20 strictly correlated electrons in a power-law dot with a power-law core

In the continuous plane, 20 electrons have a density ρ that is the sum of a part ∝ (1 + r²/4)⁻⁴, holding 8, and a part ∝ (1 + r²/16)⁻⁵, holding 12. Pairs at distance d repel with w = 1/d − 1/√(d² + 4). V is the least mean repulsion of any plan, a joint distribution of the 20 positions with density ρ.

Bounds on V are rounded outwards (lower ones down, upper ones up), and percentages come from the printed numbers unless stated otherwise.

A first bound uses only ∫r²ρ = 8·2 + 12·(16/3) = 80. As Σ_{i<j} d² = 20Σ|r_i|² − |Σr_i|², the mean d² of the 190 pairs is at most (2/19)·80 ≈ 8.42, and since w is falling and convex in d², V is at least 190 times w at that d²: V ≥ 11.5.

Upper bounds. The mean number N(r) within r is 1, 2, … at r = 0.341, 0.493, 0.619, 0.733, 0.841, 0.948, 1.06, 1.16, 1.28, 1.40, 1.52, 1.66, 1.81, 1.98, 2.18, 2.42, 2.71, 3.12, 3.80. Cut ρ into 2000 thin annuli of equal weight, deal them into 100 equally likely configurations, optimize each one's angles and rotate it at random. Placing electrons at N(r) = t, 1 + t, 2 + t, … for 0 < t < 1 gives V ≤ 41.792, the zigzag t, 2 − t, 2 + t, 4 − t, 4 + t, … gives 41.651, and annealing the deal gives 41.587 (19 s).

Lower bounds. Suppose w ≥ g = u(r) + u(r′) + Σ_{l≤L} K_l(r, r′) cos lθ at all radii and mutual angles θ, where each kernel K_l is positive semidefinite. Summed over all pairs and self-pairs, its term is a sum of squared multipole moments, which average at least those of ρ (zero for l > 0). So V ≥ 19∫ρu + ½∬ρρK₀ − ½Σ∫ρK_l(r, r). A semidefinite program finds g in 20 radial splines, and interval arithmetic checks it everywhere, lowering it slightly where needed. Gaps to the best plan are relative to its repulsion:
L | unknowns | V ≥ | gap | time | g at r = r′ = 1.4
0 | 210 | 19.719 | 53% | 5 s | 0.0665
1 | 420 | 31.594 | 24% | 11 s | 0.1487 + 0.1383 cos θ
2 | 630 | 37.248 | 10% | 11 s | 0.2206 + 0.2504 cos θ + 0.0963 cos 2θ
3 | 840 | 39.820 | 4.2% | 16 s | 0.2735 + 0.3291 cos θ + 0.1585 cos 2θ + 0.0564 cos 3θ
4 | 1050 | 40.904 | 1.6% | 21 s | 0.3099 + 0.3845 cos θ + 0.2030 cos 2θ + 0.0914 cos 3θ + 0.0295 cos 4θ
6 | 1470 | 41.452 | 0.32% | 42 s | 0.3504 + 0.4519 cos θ + 0.2579 cos 2θ + 0.1356 cos 3θ + 0.0639 cos 4θ + 0.0251 cos 5θ + 0.0069 cos 6θ
8 | 1890 | 41.476 | 0.27% | 50 s | 0.3571 + 0.4632 cos θ + 0.2680 cos 2θ + 0.1441 cos 3θ + 0.0708 cos 4θ + 0.0303 cos 5θ + 0.0104 cos 6θ + 0.0022 cos 7θ + 0.0001 cos 8θ
12 | 2730 | 41.481 | 0.25% | 77 s | 0.3577 + 0.4642 cos θ + 0.2686 cos 2θ + 0.1447 cos 3θ + 0.0714 cos 4θ + 0.0308 cos 5θ + 0.0108 cos 6θ + 0.0025 cos 7θ + 0.0003 cos 8θ + 0.0002 cos 9θ + 0.0003 cos 10θ + 0.0003 cos 11θ + 0.0001 cos 12θ

So 41.481 ≤ V ≤ 41.587. What follows is uncertified. In the best plan, multipole fluctuations account for 4% of the unrounded gap (l = 0), 5% (l = 1), 4% (l = 2), 5% (l = 3), 6% (l = 4), 3% (l = 5) and 2% (l = 6). The rest is any other l, w − g on the plan's pairs, and discretization.

The bound's derivative approximates the Kantorovich potential v = δV/δρ; a trap −v would balance the repulsion. The last three columns are averages over the best plan, for an electron at r and for the count within r:
r | N(r) | ρ | v − v(5.4) | outward force | distance to nearest neighbour | count's variance
0.15 | 0.20 | 2.8 | 9.20 | 1.2 | 0.62 | 0.2
0.26 | 0.59 | 2.7 | 9.01 | 2.1 | 0.62 | 0.2
0.58 | 2.68 | 2.2 | 8.02 | 3.9 | 0.63 | 0.3
0.82 | 4.80 | 1.8 | 7.02 | 4.4 | 0.69 | 0.7
1 | 6.49 | 1.5 | 6.21 | 4.5 | 0.74 | 0.3
1.3 | 9.19 | 1.0 | 4.93 | 4.1 | 0.82 | 0.5
1.5 | 10.81 | 0.82 | 4.16 | 3.6 | 0.90 | 0.5
1.8 | 12.91 | 0.56 | 3.18 | 2.9 | 1.0 | 0.6
2.2 | 15.09 | 0.33 | 2.18 | 2.1 | 1.2 | 0.4
2.8 | 17.26 | 0.15 | 1.21 | 1.2 | 1.6 | 0.6
4.3 | 19.40 | 0.022 | 0.234 | 0.32 | 2.7 | 0.2
5.4 | 19.80 | 0.0057 | 0 | 0.14 | 3.5 | 0.2

How closely the rounded series for g follow w at r = r′ = 1.4 (rounded and not yet lowered, they can slightly exceed it):
θ | w | L = 1 | L = 2 | L = 4 | L = 12
15° | 2.2443 | 0.2823 | 0.5459 | 0.9365 | 1.1831
30° | 0.9098 | 0.2685 | 0.4856 | 0.7296 | 0.8190
45° | 0.4925 | 0.2465 | 0.3977 | 0.4877 | 0.4923
60° | 0.3047 | 0.2179 | 0.2977 | 0.2945 | 0.3023
75° | 0.2061 | 0.1845 | 0.2020 | 0.1837 | 0.2060
90° | 0.1497 | 0.1487 | 0.1243 | 0.1364 | 0.1498
105° | 0.1156 | 0.1129 | 0.0724 | 0.1140 | 0.1156
120° | 0.0943 | 0.0796 | 0.0473 | 0.0928 | 0.0943
150° | 0.0725 | 0.0289 | 0.0519 | 0.0637 | 0.0722
180° | 0.0665 | 0.0104 | 0.0665 | 0.0665 | 0.0665

Each program's dual is a relaxed pair distribution. In any plan 20 + 2⟨Σ_{i<j} cos lθ⟩ is a mean square, but these distributions need to keep it nonnegative only for l ≤ L:
l | L = 1 | L = 2 | L = 4 | L = 12 | plan
1 | 0.6 | 0.2 | 0.4 | 0.7 | 0.5
2 | −350 | 1.9 | 0.5 | 0.9 | 1.2
3 | 74 | −330 | 3 | 0.7 | 1.9
4 | 371 | 97 | 4 | 9 | 6
5 | −66 | 47 | −235 | 1.3 | 2.6
6 | −300 | 322 | 125 | 23 | 18